Weighted Anderson clusters for a spin-(1, ½, 1) Heisenberg strip with three sites, three triangles and four squares per cell

Each cell n ∈ ℤ has spins aₙ, bₙ and cₙ of lengths 1, ½ and 1 (ħ = 1), and

H = Σₙ [aₙ·bₙ + bₙ·cₙ + aₙ·cₙ + aₙ·aₙ₊₁ + cₙ·cₙ₊₁ + bₙ·aₙ₊₁ + cₙ·bₙ₊₁].

Bound the ground-state energy per cell, e, by sharing each coupling among its copies in a finite cluster, equally and then optimally.

Gaps come from the printed, rounded bounds.

If the translates of K add up to H, then e is at least K's lowest level. All bounds are verified and rounded outwards. On the consecutive sites c₁, a₂, b₂, c₂, a₃ (written c₁…a₃), equal shares give

K = a₂·b₂ + b₂·c₂ + a₂·c₂ + a₂·a₃ + c₁·c₂ + b₂·a₃ + c₁·b₂.

The sectors of K begin at −5.137 for total spin ½ (9 multiplets), −4.291 for 3/2 (12), −2.414 for 5/2 (9), 0.5 for 7/2 (4) and 5 for 9/2 (1). The lowest is a root of λ⁴ + 10λ³ + 30λ² + 25λ − 4. So e ≥ −5.137.

On a₁…c₂, equal shares give

K = (1/2) (a₁·b₁ + a₂·b₂ + b₁·c₁ + b₂·c₂ + a₁·c₁ + a₂·c₂) + a₁·a₂ + c₁·c₂ + b₁·a₂ + c₁·b₂.

The lowest sectors of K begin at −4.851 for total spin 0 (9 multiplets), −5.6433 for 1 (21), −4.092 for 2 (21) and −1.794 for 3 (13). So e ≥ −5.644.

The lowest multiplet has ⟨a₁·b₁⟩ = 0.50 and ⟨a₂·b₂⟩ = −0.55; ⟨b₁·c₁⟩ = −0.55 and ⟨b₂·c₂⟩ = 0.50. To first order, moving part of a positive coupling to a copy with a higher mean raises the level. Optimizing and rounding gives

K = 0.85 a₁·b₁ + 0.15 a₂·b₂ + 0.15 b₁·c₁ + 0.85 b₂·c₂ + 0.5 a₁·c₁ + 0.5 a₂·c₂ + a₁·a₂ + c₁·c₂ + b₁·a₂ + c₁·b₂.

The lowest sectors of K begin at −4.960 for total spin 0, −4.9634 for 1, −3.507 for 2 and −1.376 for 3. So e ≥ −4.964. This cluster's −4.961 in the table below uses the shares before rounding.

Matrix-product states of bond dimension χ give e ≤ −3.649 (χ = 2), −3.968 (χ = 4), −4.072 (χ = 8), −4.120 (χ = 16), −4.158 (χ = 32) and −4.168 (χ = 48). For 9 of the 14 clusters tried, picked by their results, the table has the lower bound with equal shares, that level's total spin, and the bound with optimized shares. A gap is the distance to −4.168 as a fraction of |e| ≈ 4.168.

cluster | spins | states | equal shares | total spin | gap | optimized | gap | time
c₁…a₃ | 5 | 162 | −5.137 | ½ | 23% | −5.137 | 23% | 0.02 s
a₁…c₂ | 6 | 324 | −5.644 | 1 | 35% | −4.961 | 19% | 0.02 s
a₁…a₃ | 7 | 972 | −4.824 | 2 | 16% | −4.628 | 11% | 0.09 s
a₁…b₃ | 8 | 1944 | −5.417 | ½ | 30% | −4.599 | 10% | 0.2 s
b₁…c₃ | 8 | 1944 | −5.417 | ½ | 30% | −4.599 | 10% | 0.2 s
c₁…a₄ | 8 | 2916 | −4.617 | 1 | 11% | −4.392 | 5.4% | 0.1 s
b₁…a₄ | 9 | 5832 | −5.001 | 3/2 | 20% | −4.386 | 5.2% | 0.5 s
a₁…a₄ | 10 | 17496 | −4.676 | ½ | 12% | −4.365 | 4.7% | 2 s
c₁…c₄ | 10 | 17496 | −4.676 | ½ | 12% | −4.365 | 4.7% | 2 s

So −4.365 ≤ e ≤ −4.168. The lower bound comes from the row a₁…a₄, by a separate certificate that is not printed.

On c₁…c₄, the rounded shares below, listed from left to right, prove e ≥ −4.366. This cluster's −4.365 in the table above uses the shares before rounding. At the optimum, some state of the lowest level gives all copies of a term one mean. The means are uncertified.

term | copies' means at equal shares | new shares | common mean at the optimum | trial state
aₙ·bₙ | 0.14, 0.38, −0.65 | 0.47, 0.57, −0.04 | −0.081 | −0.073
bₙ·cₙ | −0.10, −0.57, 0.50 | 0.18, 0.57, 0.25 | 0.007 | −0.073
aₙ·cₙ | −1.32, −1.07, −1.29 | 0.28, 0.68, 0.04 | −1.275 | −1.279
aₙ·aₙ₊₁ | −1.37, −1.12 | 0.51, 0.49 | −1.102 | −1.021
cₙ·cₙ₊₁ | −1.25, −0.91, −1.37 | 0.26, 0.51, 0.23 | −1.092 | −1.021
bₙ·aₙ₊₁ | −0.44, −0.78 | 0.7, 0.3 | −0.381 | −0.350
cₙ·bₙ₊₁ | −0.44, 0.16, −0.69 | 0.17, 0.46, 0.37 | −0.441 | −0.350

With coupling J on cₙ·bₙ₊₁, the cluster a₁…c₂ has these rounded best shares. The upper bounds use χ ≤ 16.

J | equal-share bound | shares of aₙ·bₙ | bₙ·cₙ | aₙ·cₙ | e ≥ | e ≤
0.25 | −5.214 | 0.75, 0.25 | 0.5, 0.5 | 0.25, 0.75 | −5.108 | −4.343
0.5 | −5.320 | 0.85, 0.15 | 0.45, 0.55 | 0.25, 0.75 | −4.990 | −4.256
1.5 | −6.047 | 0.75, 0.25 | −0.25, 1.25 | 0.75, 0.25 | −5.301 | −4.527
2 | −6.487 | 0.75, 0.25 | −0.5, 1.5 | 0.75, 0.25 | −5.643 | −4.970